Ten strictly correlated electrons in an exponential dot with a super-Gaussian core

In the continuous plane, ten electrons have a density ρ that is the sum of a part ∝ exp(−r³), holding 3, and a part ∝ exp(−2r/3), holding 7. Pairs at distance d repel with w = 1/d − 1/√(d² + 4). V is the least mean repulsion of any plan, a joint distribution of the 10 positions with density ρ.

Bounds on V are rounded outwards (lower ones down, upper ones up), and percentages come from the printed numbers unless stated otherwise.

A first bound uses only ∫r²ρ ≈ 3·0.659 + 7·13.5 ≈ 96.5. As Σ_{i<j} d² = 10Σ|r_i|² − |Σr_i|², the mean d² of the 45 pairs is at most (2/9)·96.5 ≈ 21.4, and since w is falling and convex in d², V is at least 45 times w at that d²: V ≥ 0.79.

Upper bounds. The mean number N(r) within r is 1, 2, … at r = 0.474, 0.702, 0.920, 1.18, 1.60, 2.19, 2.88, 3.76, 5.15. Cut ρ into 2000 thin annuli of equal weight, deal them into 200 equally likely configurations, optimize each one's angles and rotate it at random. Placing electrons at N(r) = t, 1 + t, 2 + t, … for 0 < t < 1 gives V ≤ 5.9157, the zigzag t, 2 − t, 2 + t, 4 − t, 4 + t, … gives 5.8244, and annealing the deal gives 5.8047 (10 s).

Lower bounds. Suppose w ≥ g = u(r) + u(r′) + Σ_{l≤L} K_l(r, r′) cos lθ at all radii and mutual angles θ, where each kernel K_l is positive semidefinite. Summed over all pairs and self-pairs, its term is a sum of squared multipole moments, which average at least those of ρ (zero for l > 0). So V ≥ 9∫ρu + ½∬ρρK₀ − ½Σ∫ρK_l(r, r). A semidefinite program finds g in 18 radial splines, and interval arithmetic checks it everywhere, lowering it slightly where needed. Gaps to the best plan are relative to its repulsion:
L | unknowns | V ≥ | gap | time | g at r = r′ = 1.6
0 | 171 | 3.6337 | 37% | 5 s | 0.0474
1 | 342 | 5.2513 | 9.5% | 10 s | 0.1028 + 0.0725 cos θ
2 | 513 | 5.6996 | 1.8% | 10 s | 0.1461 + 0.1346 cos θ + 0.0359 cos 2θ
3 | 684 | 5.7800 | 0.43% | 12 s | 0.1706 + 0.1727 cos θ + 0.0606 cos 2θ + 0.0129 cos 3θ
4 | 855 | 5.7809 | 0.41% | 16 s | 0.1714 + 0.1742 cos θ + 0.0617 cos 2θ + 0.0136 cos 3θ + 0.0002 cos 4θ
6 | 1197 | 5.7822 | 0.39% | 23 s | 0.1716 + 0.1745 cos θ + 0.0618 cos 2θ + 0.0136 cos 3θ + 0.0003 cos 4θ + 0.0004 cos 5θ + 0.0004 cos 6θ
8 | 1539 | 5.7839 | 0.36% | 29 s | 0.1727 + 0.1759 cos θ + 0.0620 cos 2θ + 0.0143 cos 3θ + 0.0005 cos 4θ + 0.0003 cos 5θ + 0.0008 cos 6θ + 0.0009 cos 7θ + 0.0001 cos 8θ
12 | 2223 | 5.7841 | 0.35% | 46 s | 0.1731 + 0.1766 cos θ + 0.0623 cos 2θ + 0.0144 cos 3θ + 0.0004 cos 4θ + 0.0004 cos 5θ + 0.0008 cos 6θ + 0.0009 cos 7θ + 0.0001 cos 8θ + 0.0001 cos 10θ + 0.0001 cos 11θ
Terms of g under 0.00005 in size are left out.

So 5.7841 ≤ V ≤ 5.8047. What follows is uncertified. In the best plan, multipole fluctuations account for 7% of the unrounded gap (l = 0), 20% (l = 1), 3% (l = 2) and 3% (l = 3). The rest is any other l, w − g on the plan's pairs, and discretization.

The bound's derivative approximates the Kantorovich potential v = δV/δρ; a trap −v would balance the repulsion. The last three columns are averages over the best plan, for an electron at r and for the count within r:
r | N(r) | ρ | v − v(8.1) | outward force | distance to nearest neighbour | count's variance
0.21 | 0.21 | 1.5 | 3.52 | 0.89 | 0.88 | 0.17
0.36 | 0.59 | 1.4 | 3.34 | 1.4 | 0.89 | 0.24
0.61 | 1.58 | 1.2 | 2.91 | 1.9 | 0.90 | 0.31
0.82 | 2.55 | 0.90 | 2.49 | 2.0 | 0.92 | 0.32
1.1 | 3.72 | 0.52 | 1.96 | 1.8 | 1.0 | 0.35
1.4 | 4.59 | 0.26 | 1.50 | 1.4 | 1.2 | 0.26
1.9 | 5.53 | 0.14 | 0.959 | 0.85 | 1.5 | 0.25
2.5 | 6.47 | 0.094 | 0.576 | 0.47 | 2.0 | 0.39
3.2 | 7.40 | 0.059 | 0.333 | 0.25 | 2.5 | 0.31
4.3 | 8.46 | 0.028 | 0.151 | 0.10 | 3.4 | 0.26
6.1 | 9.39 | 0.0085 | 0.0413 | 0.036 | 4.6 | 0.24
8.1 | 9.80 | 0.0022 | 0 | 0.013 | 6.3 | 0.16

How closely the rounded series for g follow w at r = r′ = 1.6:
θ | w | L = 1 | L = 2 | L = 4 | L = 12
15° | 1.9047 | 0.1728 | 0.3072 | 0.4028 | 0.4077
30° | 0.7455 | 0.1656 | 0.2806 | 0.3530 | 0.3552
45° | 0.3902 | 0.1541 | 0.2413 | 0.2848 | 0.2878
60° | 0.2346 | 0.1391 | 0.1955 | 0.2140 | 0.2171
75° | 0.1552 | 0.1216 | 0.1498 | 0.1535 | 0.1544
90° | 0.1108 | 0.1028 | 0.1102 | 0.1099 | 0.1104
105° | 0.0845 | 0.0840 | 0.0802 | 0.0826 | 0.0844
120° | 0.0682 | 0.0666 | 0.0609 | 0.0670 | 0.0679
150° | 0.0519 | 0.0400 | 0.0475 | 0.0513 | 0.0513
180° | 0.0475 | 0.0303 | 0.0474 | 0.0455 | 0.0444

Each program's dual is a relaxed pair distribution. In any plan 10 + 2⟨Σ_{i<j} cos lθ⟩ is a mean square, but these distributions need to keep it nonnegative only for l ≤ L:
l | L = 1 | L = 2 | L = 4 | L = 12 | plan
1 | 0.2 | 0.5 | 0.7 | 0.6 | 0.2
2 | −70 | 0.6 | 1.3 | 1.2 | 1.9
3 | 34 | −49 | 1.7 | 2.0 | 2.1
4 | 71 | 48 | 5 | 4 | 6
5 | −22 | −0.4 | 23 | 25 | 21
6 | −26 | 37 | 2.2 | 3 | 12

Some of the plan's configurations, as radii and angles from the outermost, with their repulsion before rounding:
9.3 at 0°, 3.3 at 130°, 3.3 at 232°, 2.5 at 42°, 2.5 at 320°, 1.1 at 181°, 0.92 at 93°, 0.91 at 269°, 0.74 at 1°, 0.15 at 180°: repulsion 5.74
5.2 at 0°, 4.4 at 104°, 4.3 at 263°, 2.6 at 184°, 1.4 at 38°, 1.4 at 327°, 0.97 at 106°, 0.93 at 259°, 0.67 at 182°, 0.25 at 6°: repulsion 5.94
5.3 at 0°, 5.0 at 133°, 3.4 at 283°, 2.3 at 208°, 1.9 at 54°, 1.2 at 346°, 1.2 at 119°, 0.77 at 275°, 0.63 at 189°, 0.33 at 47°: repulsion 5.92
6.6 at 0°, 4.3 at 136°, 3.9 at 264°, 2.1 at 54°, 1.7 at 339°, 1.7 at 199°, 0.99 at 112°, 0.84 at 279°, 0.50 at 22°, 0.39 at 189°: repulsion 5.80
6.0 at 0°, 4.5 at 142°, 3.8 at 276°, 2.1 at 59°, 1.8 at 209°, 1.5 at 346°, 1.1 at 119°, 0.79 at 283°, 0.46 at 191°, 0.45 at 35°: repulsion 5.83